The anatomy of a DQG certificate for the ethynylperoxy radical (HCCOO), (11e, 10o)

The model geometry is planar Cs, with these bond lengths in Å: O1–O2 1.32; C1–O2 1.31; C1–C2 1.21; C2–H 1.07. Angles: O2–C1–C2 180°, C1–C2–H 180°, O1–O2–C1 116°. H is the Coulomb Hamiltonian of 11 electrons in the 10 natural orbitals of a ²A″ CASSCF/cc-pVDZ solution, with 9 inner orbitals (9 a′) kept full. This finite model is defined by its integrals in double precision, and its lower bounds say nothing about the continuum.

Orbitals (Cs labels; main atomic weights):
1 (a″): π(O1–O2, C1–O2); O2 2p 85%, O1 2p 10%
2 (a′): σ(C1–C2); C2 2s 41%, C1 2s 24%, C1 2p 21%
3 (a′): σ(C2–H); C2 2p 50%, H 1s 34%
4 (a″): π(C1–C2); C2 2p 53%, C1 2p 45%
5 (a′): in-plane π(C1–C2); C1 2p 50%, C2 2p 49%
6 (a″): O1 2pπ
7 (a′): in-plane π*(C1–C2); C2 2p 51%, C1 2p 46%
8 (a″): π*(C1–C2); C1 2p 50%, C2 2p 45%
9 (a′): σ*(C1–C2, C2–H); C2 2s 46%, H 1s 27%
10 (a′): σ*(C1–C2, C2–H); C2 2p 38%, H 1s 31%

The determinant Φ with occupations |2222210000⟩ and unpaired spins up lies at −225.8175 hartree. E is H's lowest doublet eigenvalue, in millihartree (mEh) from there, and −E will be called the correlation energy. Which spin and symmetry blocks of the D, Q and G conditions carry the lower bound, and which squares hold its slack?

Energy bounds are rounded outwards (lower ones down, upper ones up). The gaps and percentages that follow come from the printed numbers, except the channels' shares in Φ and Ψ, which are rounded to add up to 100%.

⟨H⟩ is linear in the one- and two-electron density matrices (the moments), so its minimum under conditions that every state obeys is a lower bound, here certified in interval arithmetic. The minimizing moments are called the optimum. With annihilators a, occupations n = a†a and their total N, ⟨B†B⟩ ≥ 0 for any linear combination B of monomials aa (D), a†a† (Q) or a†a (G). The moments are averaged over the doublet (Φ's and Ψ's below, too), and obey the sum rules ⟨S²⟩ = 3/4 and ⟨X(N − 11)⟩ = 0 for X = 1 or a†a. So the 11 electrons form 35/2 singlet and 75/2 triplet pairs, and the 9 holes 12 and 24. The singlet operators are P(p,q) = (a_p↑a_q↓ + a_q↑a_p↓)/√2, P(p,p) = a_p↑a_p↓ and C(p,q) = (a†_p↑a_q↑ + a†_p↓a_q↓)/√2, and the triplets are represented by R(p,q) = a_p↑a_q↑ and M(p,q) = a†_p↑a_q↓. Each condition thus splits into a singlet and a triplet channel, which are matrices with a row for each operator.

Full CI (13,840 ²A″ functions) gives a state Ψ with the leading weights |2222210000⟩ 0.921, |2221111100⟩ 0.017, |2222012000⟩ 0.015, |2220210200⟩ 0.013, |2122111010⟩ 0.0054, |2121210110⟩ 0.0052 and occupations 1.999, 1.981, 1.979, 1.940, 1.937, 1.001, 0.062, 0.060, 0.026, 0.015. Ψ proves E ≤ −130.53 and is numerically exact, so a lower bound's gap to that is its own slack. DQG gives E ≥ −149.11 in 3.0 s, a gap of 18.58 mEh, or 14% of the correlation energy.

The multipliers found write H − L = Σ w B†B, with L the bound and w ≥ 0 in mEh, up to the sum rules and the spin average. So in Φ the squares add up to −L = 149.11 mEh. These are the largest, with the leading terms of each normalized B (all such details are uncertified).
block | terms of B that annihilate Φ | its other terms | w | ⟨B†B⟩ in Φ | product
G singlet A′ | 0.43 C(2,9) + 0.40 C(5,7) + 0.40 C(4,8) + … | 0.22 C(3,3) − 0.18 C(1,1) − 0.17 C(6,6) + 0.16 C(7,5) + 0.15 C(8,4) + … | 1522 | 0.057 | 86.8
G triplet A′ | 0.54 M(3,10) − 0.54 M(2,9) − 0.23 M(3,3) + … | 0.08 M(7,5) + 0.08 M(8,4) − 0.05 M(10,3) + 0.04 M(9,2) + 0.03 M(9,3) + … | 747 | 0.016 | 12.0
Q singlet A′ | 0.83 P†(3,3) + 0.30 P†(2,2) + 0.29 P†(2,3) + … | 0.07 P†(9,9) + 0.07 P†(7,7) + 0.06 P†(8,8) + 0.06 P†(10,10) − 0.04 P†(9,10) + … | 359 | 0.018 | 6.46
D singlet A′ | 0.61 P(10,10) + 0.46 P(9,9) + 0.43 P(7,7) + … | 0.08 P(5,5) + 0.07 P(3,3) + 0.07 P(4,4) + 0.06 P(2,2) + 0.02 P(2,3) + … | 240 | 0.021 | 5.04
That is 74% of the sum.

In Ψ they add up to the gap, and the bound would be exact if every B annihilated Ψ. These are the largest there.
block | terms of B that annihilate Φ | its other terms | w | ⟨B†B⟩ in Ψ | product
G singlet A′ | 0.43 C(2,9) + 0.40 C(5,7) + 0.40 C(4,8) + … | 0.22 C(3,3) − 0.18 C(1,1) − 0.17 C(6,6) + 0.16 C(7,5) + 0.15 C(8,4) + … | 1522 | 0.00092 | 1.40
G singlet A″ | 0.58 C(2,8) + 0.55 C(4,9) + 0.30 C(8,9) + … | 0.06 C(9,4) + 0.04 C(8,2) + 0.03 C(8,3) + 0.01 C(10,4) + … | 478 | 0.0027 | 1.29
G singlet A′ | 0.61 C(2,7) + 0.55 C(5,9) + 0.33 C(5,10) + … | 0.05 C(9,5) + 0.05 C(7,2) − 0.03 C(6,6) + 0.03 C(7,3) + 0.02 C(2,2) + … | 470 | 0.0027 | 1.27
Q triplet A′ | 0.59 R†(2,9) − 0.46 R†(3,9) + 0.40 R†(2,10) + … | none above 0.01 | 810 | 0.0010 | 0.810
That is 26% of the sum.

Each channel's share of those two sums, over all its squares before rounding, and the bound without it:
channel | rows | in Φ | in Ψ | E ≥ without it | factor on the gap
D singlet | 55 | 5% | 4% | −153.1 | ×1.21
D triplet | 45 | < 1% | 4% | −149.97 | ×1.05
Q singlet | 55 | 7% | 8% | −176.6 | ×2.48
Q triplet | 45 | < 1% | 7% | −150.15 | ×1.06
G singlet | 100 | 72% | 57% | −1196 | ×57.3
G triplet | 100 | 16% | 20% | −165.7 | ×1.89

Without the G singlet, the optimum violates G, for example on orbitals 4 [π(C1–C2)], 5 [in-plane π(C1–C2)], 7 [in-plane π*(C1–C2)] and 8 [π*(C1–C2)]. Take B₁ = a†₇↑a₅↑, B₂ = a†₄↑a₈↑ and B₃ = a†₄↓a₈↓.
rounded mean of | Ψ | optimum
B₁†B₁ = n₅↑(1−n₇↑) = n₅↑ − n₅↑n₇↑ | 0.966 | 0.771
B₂†B₂ = (1−n₄↑)n₈↑ = n₈↑ − n₄↑n₈↑ | 0.026 | 0.217
B₃†B₃ = (1−n₄↓)n₈↓ = n₈↓ − n₄↓n₈↓ | 0.026 | 0.217
B₁†B₂ = a†₅↑a₇↑a†₄↑a₈↑ = −a†₄↑a†₅↑a₈↑a₇↑ | −0.045 | −0.416
B₁†B₃ = a†₅↑a₇↑a†₄↓a₈↓ = −a†₄↓a†₅↑a₈↓a₇↑ | −0.077 | −0.404
B₂†B₃ = a†₈↑a₄↑a†₄↓a₈↓ = −a†₄↓a†₈↑a₈↓a₄↑ | 0.009 | −0.001
For B = B₁ + B₂ + B₃, the last column gives ⟨B†B⟩ = 0.771 + 0.217 + 0.217 − 2×0.416 − 2×0.404 − 2×0.001 = −0.437, against 0.792 in Ψ.

Without the Q singlet, the optimum violates Q, for example on orbital 6 [O1 2pπ]. For B = a†₆↑a†₆↓, B†B = (1−n₆↑)(1−n₆↓) = 1 − n₆↑ − n₆↓ + n₆↑n₆↓ has the rounded mean 0.000 in Ψ, but −0.049 in that optimum.

Without the G triplet, the optimum violates G, for example on orbitals 7 [in-plane π*(C1–C2)] and 8 [π*(C1–C2)]. Take B₁ = a†₈↑a₈↓ and B₂ = a†₇↑a₇↓.
rounded mean of | Ψ | optimum
B₁†B₁ = (1−n₈↑)n₈↓ = n₈↓ − n₈↑n₈↓ | 0.014 | 0.007
B₂†B₂ = (1−n₇↑)n₇↓ = n₇↓ − n₇↑n₇↓ | 0.014 | 0.006
B₁†B₂ = a†₈↓a₈↑a†₇↑a₇↓ = a†₇↑a†₈↓a₈↑a₇↓ | −0.005 | −0.012
In the last column the cross term's size exceeds the Cauchy–Schwarz limit √(0.007×0.006) = 0.006. For B = B₁ + B₂, ⟨B†B⟩ = 0.007 + 0.006 − 2×0.012 = −0.011, against 0.018 in Ψ.

Without the D singlet, the optimum violates D, for example on orbitals 4 [π(C1–C2)], 8 [π*(C1–C2)] and 10 [σ*(C1–C2, C2–H)]. Take B₁ = a₄↓a₄↑, B₂ = a₈↓a₈↑ and B₃ = a₁₀↓a₁₀↑.
rounded mean of | Ψ | optimum
B₁†B₁ = n₄↑n₄↓ | 0.956 | 0.951
B₂†B₂ = n₈↑n₈↓ | 0.016 | 0.018
B₃†B₃ = n₁₀↑n₁₀↓ | 0.002 | 0.001
B₁†B₂ = a†₄↑a†₄↓a₈↓a₈↑ | −0.118 | −0.129
B₁†B₃ = a†₄↑a†₄↓a₁₀↓a₁₀↑ | −0.005 | −0.024
B₂†B₃ = a†₈↑a†₈↓a₁₀↓a₁₀↑ | 0.001 | −0.005
For B = B₁ + 5B₂ + 5B₃, the last column gives ⟨B†B⟩ = 0.951 + 25×0.018 + 25×0.001 − 10×0.129 − 10×0.024 − 50×0.005 = −0.354, against 0.226 in Ψ.

Without the Q triplet, the optimum violates Q, for example on orbitals 1 [π(O1–O2, C1–O2)] and 6 [O1 2pπ]. For B = a†₁↑a†₆↑, B†B = (1−n₁↑)(1−n₆↑) = 1 − n₁↑ − n₆↑ + n₁↑n₆↑ has the mean 0.0001 in Ψ, but −0.0008 in that optimum.

Dropping a single symmetry block of G gives these lower bounds, and factors on the gap.
symmetry | rows | singlet | triplet
A′ | 52 | −1183 (×56.6) | −165.4 (×1.88)
A″ | 48 | −161.1 (×1.65) | −149.51 (×1.02)